Blume–Capel model on the honeycomb lattice, with J₁, J₂, J₃ and D

The infinite honeycomb lattice consists of the integer points (x, y) with x − y not divisible by 3, with metric R² = x² + xy + y². Each site has a spin S = 0 or ±1, and H = Σ J SᵢSⱼ + Σ D Sᵢ², counting each pair once, with couplings labelled by symmetry class.

class | R² | example | pairs per site
1 | 1 | (1,0) to (0,1) | 3/2
2 | 3 | (2,0) to (0,1) | 3
3 | 4 | (−1,0) to (1,0) | 3/2

Bound the ground-state energy per site, E₀, for (J₁, J₂, J₃, D) = (3, 2, 1, 1), (−6, 2, −1, 4), (−4, 4, −1, −2), (6, 2, 1, 4), (−3, 1, 1, −1), (−4, −1, 1, 1) and (3, 1, −1, −1).

With spatial averages Q = ⟨S²⟩ and C = ⟨SᵢSⱼ⟩, the energy per site is E = (3/2)J₁C₁ + 3J₂C₂ + (3/2)J₃C₃ + DQ. An inequality that holds in every state of a small cluster can be averaged over all the cluster's symmetry images. That makes it a linear constraint on these moments in any configuration, periodic or not. Below, a, b, c, … are the values on a cluster's sites, in order, and brackets give the classes of their pairs. Each step adds a constraint that the last optimum violates, and minimizes E again. The steps were picked from a wider search, with the final certificate known.

For (3, 2, 1, 1), E = Q + (9/2)C₁ + 6C₂ + (3/2)C₃. Term by term, E ≥ −12 at the moments (Q, C₁, C₂, C₃) = (0, −1, −1, −1).
On the pair a (2,0), b (0,1) [in class 2], a² + b² + 2ab ≥ 0 in all 3² states, so L₁ = Q + C₂ ≥ 0. It was −1 at the last optimum; now linear programming gives E ≥ −11 at (1, −1, −1, −1).
On the triangle a (1,0), b (2,0), c (0,1) [ab, ac in class 1; bc in 2], ab + ac + bc ≥ −1 in all 3³ states, so L₂ = 1 + 2C₁ + C₂ ≥ 0. It was −2; now E ≥ −13/2 at (1, 0, −1, −1).
On (2,0), (0,1), (1,2) [all pairs in class 2], ab + ac + bc ≥ −1 in all 3³ states, so L₃ = 1 + 3C₂ ≥ 0. It was −2; now E ≥ −14/3 at (1/3, −1/3, −1/3, −1).
On (−1,0), (1,0), (0,1) [bc in 1; ac in 2; ab in 3], ab + ac + bc ≥ −1 in all 3³ states, so L₄ = 1 + C₁ + C₂ + C₃ ≥ 0. It was −2/3; now E ≥ −11/3 at (1/3, −1/3, −1/3, −1/3).
On the sites of L₂, 2a² + b² + c² + 3ab + 3ac + 2bc ≥ 0 in all 3³ states, so L₅ = 2Q + 3C₁ + C₂ ≥ 0. It was −2/3; now E ≥ −10/3 at (2/3, −1/3, −1/3, −1/3).
On the centred triangle a (1,−1), b (1,0), c (2,0), d (0,1) [ab, bc, bd in 1; ac, ad, cd in 2], a² + c² + d² + ab + 2ac + 2ad + bc + bd + 2cd ≥ 0 in all 3⁴ states, so L₆ = Q + C₁ + 2C₂ ≥ 0. It was −1/3; now E ≥ −3 at (1, −1/3, −1/3, −1/3).
On a (1,0), b (2,0), c (0,1), d (2,1), e (0,2), add these lines, whose means follow the arrows:
  ab + ac + bd + ce → 4C₁
  ad + ae + bc + de → 4C₂
  be + cd → 2C₃
Over 3⁵ states the least sum is −2, so L₇ = 1 + 2C₁ + 2C₂ + C₃ ≥ 0. It was −2/3; now E ≥ −2 at (1, −1/3, −1/3, 1/3).
The certificate is E + 2 = (3/2)L₆ + (3/2)L₇ + (1/2)(1 − Q), in which no term is negative. From above, a search of periodic cells suggests S = −1 where 4x − y ≡ 1, 2, 4, 11 mod 12; otherwise S = +1 (8-site cell). Per cell SᵢSⱼ sums to −4 over 12, −8 over 24 and 4 over 12 pairs, which matches the optimum, so E₀ = −2.
Relative to the ordering energy (a uniformly random configuration’s energy minus this one’s), 2/3 + 2 = 8/3, the gap went 375%, 338%, 169%, 100%, 63%, 50%, 38%, 0, and dropping one constraint reopens it to 13% (L₆) or 38% (L₇). For general couplings the multipliers are J₁ − J₂ − J₃ on L₂, (4J₂ − J₁ − 2J₃)/2 on L₆, 3J₃/2 on L₇ and (4J₂ − J₁ − 2J₃ − 2D)/2 on (1 − Q). Varying J₂ alone, the proof holds for 7/4 ≤ J₂ ≤ 2.

For (−6, 2, −1, 4), E = 4Q − 9C₁ + 6C₂ − (3/2)C₃. With L₁ to L₇, E ≥ −67/6 at (1/3, 1, −1/3, 1).
On (1,0), (0,1) [in class 1], the integer N = b−a has ⟨N⟩ = 0 and ⟨N²⟩ = 2Q − 2C₁, so N(N−1) ≥ 0 gives L₈ = Q − C₁ ≥ 0. It was −2/3; now E ≥ −17/2 at (1, 1, −1/3, 1).
On the sites of L₂, (2a−b−c)(2a−b−c−1) ≥ 0 gives L₉ = 3Q − 4C₁ + C₂ ≥ 0. It was −4/3; now E ≥ −11/2 at (1, 2/3, −1/3, 1).
On the sites of L₄, (a−2b+c)(a−2b+c−1) ≥ 0 gives L₁₀ = 3Q − 2C₁ + C₂ − 2C₃ ≥ 0. It was −2/3; now E ≥ −5 at (1, 2/3, −1/3, 2/3).
On the centred triangle a (1,−1), b (1,0), c (2,0), d (0,1), add:
  2b² + a² + c² + d² → 5Q
  −3(ab + bc + bd) → −9C₁
  2(ac + ad + cd) → 6C₂
Over 3⁴ states the least sum is 0, so L₁₁ = 5Q − 9C₁ + 6C₂ ≥ 0. It was −3; now E ≥ −5/2 at (1, 1/3, −1/3, 1).
On the regular hexagon a (1,0), b (2,0), c (0,1), d (2,1), e (0,2), f (1,2) [ab, ac, bd, ce, df, ef in 1; ad, ae, bc, bf, cf, de in 2; af, be, cd in 3], N = a−b−c+d+e−f has ⟨N⟩ = 0 and ⟨N²⟩ = 6Q − 12C₁ + 12C₂ − 6C₃, so N(N−1) ≥ 0 gives L₁₂ = Q − 2C₁ + 2C₂ − C₃ ≥ 0. It was −4/3; now E ≥ −13/10 at (1, 13/15, 7/15, 1/5).
On the sites of L₆, 2b² − 2ab + ac + ad − 2bc − 2bd + cd ≥ −1 in all 3⁴ states, so L₁₃ = 1 + 2Q − 6C₁ + 3C₂ ≥ 0. It was −4/5; now E ≥ −13/18 at (5/9, 13/27, 7/27, 1/9).
On the sites of L₁₁, add:
  6b² + a² + c² + d² → 9Q
  −5(ab + bc + bd) → −15C₁
  2(ac + ad + cd) → 6C₂
Over 3⁴ states the least sum is 0, so L₁₄ = 3Q − 5C₁ + 2C₂ ≥ 0. It was −2/9; now E ≥ −2/3 at (2/3, 4/9, 1/9, 0).
The certificate is E + 2/3 = (1/12)L₁₁ + (3/2)L₁₂ + (2/3)L₁₃ + (1/4)L₁₄. Take S = −1 where x + y ≡ 0, 1 mod 6; S = +1 for 3, 4; otherwise S = 0 (12-site cell). Per cell SᵢSⱼ sums to 8 over 18, 4 over 36 and 0 over 18 pairs, which matches the optimum, so E₀ = −2/3.
Relative to the ordering energy, 8/3 + 2/3 = 10/3, the gap went 315%, 235%, 145%, 130%, 55%, 19%, 1.7%, 0, and dropping one constraint reopens it to 2.5% (L₁₁), 55% (L₁₂), 10% (L₁₃) or 1.7% (L₁₄). As Q = 2/3 + (1/6)L₁₁ − (2/3)L₁₃ + (1/2)L₁₄, any configuration within ε of E₀ has 2/3 − ε ≤ Q ≤ 2/3 + 2ε.

For (−4, 4, −1, −2), E = −2Q − 6C₁ + 12C₂ − (3/2)C₃. With L₁ to L₁₄, E ≥ −15/2 at (1, 1/3, −1/3, −1/3).
The certificate is E + 15/2 = (5/2)L₃ + (3/2)L₁₂ + (1/2)L₁₃ + (9/2)(1 − Q). Take S = −1 where y ≡ 0, 1 mod 4; otherwise S = +1 (8-site cell). Per cell SᵢSⱼ sums to 4 over 12, −8 over 24 and −4 over 12 pairs, which matches the optimum, so E₀ = −15/2.
Relative to the ordering energy, −4/3 + 15/2 = 37/6, dropping one constraint reopens the gap to 19% (L₃) or 32% (L₁₂). Dropping just L₁₃ costs nothing. For general couplings the multipliers are (J₁ + 4J₂ + 2J₃)/4 on L₃, −3J₃/2 on L₁₂, (2J₃ − J₁)/4 on L₁₃ and (−J₁ − J₃ − 2D)/2 on (1 − Q). Varying D alone, the proof holds for D ≤ 5/2.

For (6, 2, 1, 4), E = 4Q + 9C₁ + 6C₂ + (3/2)C₃. With L₁ to L₁₄, E ≥ −23/14 at (5/7, −3/7, −1/7, 1/7).
On the sites of L₁₁, add:
  2b² + a² + c² + d² → 5Q
  3(ab + bc + bd) → 9C₁
  2(ac + ad + cd) → 6C₂
Over 3⁴ states the least sum is 0, so L₁₅ = 5Q + 9C₁ + 6C₂ ≥ 0. It was −8/7; now E ≥ −3/2 at (0, 0, 0, −1).
On the regular hexagon a (1,0), b (2,0), c (0,1), d (2,1), e (0,2), f (1,2), add:
  a² + b² + c² + d² + e² + f² → 6Q
  2(ab + ac + bd + ce + df + ef) → 12C₁
  2(ad + ae + bc + bf + cf + de) → 12C₂
  2(af + be + cd) → 6C₃
Over 3⁶ states the least sum is 0, so L₁₆ = Q + 2C₁ + 2C₂ + C₃ ≥ 0. It was −1; now E ≥ −21/22 at (9/11, −7/11, 3/11, −1/11).
On the sites of L₁₁, add:
  6b² + a² + c² + d² → 9Q
  5(ab + bc + bd) → 15C₁
  2(ac + ad + cd) → 6C₂
Over 3⁴ states the least sum is 0, so L₁₇ = 3Q + 5C₁ + 2C₂ ≥ 0. It was −2/11; now E ≥ −6/7 at (6/7, −4/7, 1/7, 0).
On the sites of L₆, 2b² + 2ab + ac + ad + 2bc + 2bd + cd ≥ −1 in all 3⁴ states, so L₁₈ = 1 + 2Q + 6C₁ + 3C₂ ≥ 0. It was −2/7; now E ≥ −2/3 at (2/3, −4/9, 1/9, 0).
The certificate is E + 2/3 = (1/12)L₁₅ + (3/2)L₁₆ + (1/4)L₁₇ + (2/3)L₁₈. Take S = −1 at (0,−1), (2,0), (0,1), (1,3); S = +1 at (−1,0), (1,0), (0,2), (0,4); otherwise S = 0, with periods (3,−3), (3,3) (12-site cell). Per cell SᵢSⱼ sums to −8 over 18, 4 over 36 and 0 over 18 pairs, which matches the optimum, so E₀ = −2/3.
Relative to the ordering energy, 8/3 + 2/3 = 10/3, the gap went 29%, 25%, 8.6%, 5.7%, 0, and dropping one constraint reopens it to 1.4% (L₁₅), 25% (L₁₆), 1.0% (L₁₇) or 5.7% (L₁₈). The simpler choice of S = −1 where x − y ≡ 2 mod 3; otherwise S = +1 (2-site cell) has moments (1, −1, 1, −1), so the certificate's nonzero term is L₁₅ = 2, and it lies (1/12)·2 = 1/6 above the lower bound.

For (−3, 1, 1, −1), E = −Q − (9/2)C₁ + 3C₂ + (3/2)C₃. With L₁ to L₁₈, E ≥ −5 at (1, 1/3, −1/3, −1).
The certificate is E + 5 = (1/4)L₃ + (3/4)L₁₃ + (5/2)(1 − Q) + (3/2)(1 + C₃). Take S = −1 where x − y ≡ 1, 2 mod 6; otherwise S = +1 (4-site cell). Per cell SᵢSⱼ sums to 2 over 6, −4 over 12 and −6 over 6 pairs, which matches the optimum, so E₀ = −5.
As C₁ = 1/3 + (1/6)L₃ − (1/6)L₁₃ − (1/3)(1 − Q), any configuration within ε of E₀ has 1/3 − (2/9)ε ≤ C₁ ≤ 1/3 + (2/3)ε.

For (−4, −1, 1, 1), E = Q − 6C₁ − 3C₂ + (3/2)C₃. With L₁ to L₁₈, E ≥ −19/2 at (1, 1, 1, −1).
On the sites of L₄, (2c−a−b)(2c−a−b−1) ≥ 0 gives L₁₉ = 3Q − 2C₁ − 2C₂ + C₃ ≥ 0. It was −2; now E ≥ −13/2 at (1, 1, 1, 1).
The certificate is E + 13/2 = (3/2)L₁₉ + (7/2)(1 − Q) + 3(1 − C₁). Take S = −1 everywhere. Per cell SᵢSⱼ sums to 3 over 3, 6 over 6 and 3 over 3 pairs, which matches the optimum, so E₀ = −13/2.
Relative to the ordering energy, 2/3 + 13/2 = 43/6, the gap went 42%, 0, and dropping one constraint reopens it to 42% (L₁₉). For general couplings the multipliers are 3J₃/2 on L₁₉, (9J₃ − 2D)/2 on (1 − Q), (−3J₁ − 6J₃)/2 on (1 − C₁) and −3J₂ − 3J₃ on (1 − C₂). Varying D alone, the proof holds for D ≤ 9/2.

For (3, 1, −1, −1), E = −Q + (9/2)C₁ + 3C₂ − (3/2)C₃. With L₁ to L₁₉, E ≥ −5 at (1, −1/3, −1/3, 1).
The certificate is E + 5 = (9/4)L₂ + (1/4)L₃ + (1 − Q) + (3/2)(1 − C₃). Take S = −1 where x + y ≡ 0 mod 2; otherwise S = +1 (4-site cell). Per cell SᵢSⱼ sums to −2 over 6, −4 over 12 and 6 over 6 pairs, which matches the optimum, so E₀ = −5.
The simpler choice of S = −1 where x − y ≡ 2 mod 3; otherwise S = +1 (2-site cell) has moments (1, −1, 1, −1), so the certificate's nonzero terms are L₃ = 4 and 1 − C₃ = 2, and it lies (1/4)·4 + (3/2)·2 = 4 above the lower bound.

The searches whose results were kept took 0.4 s.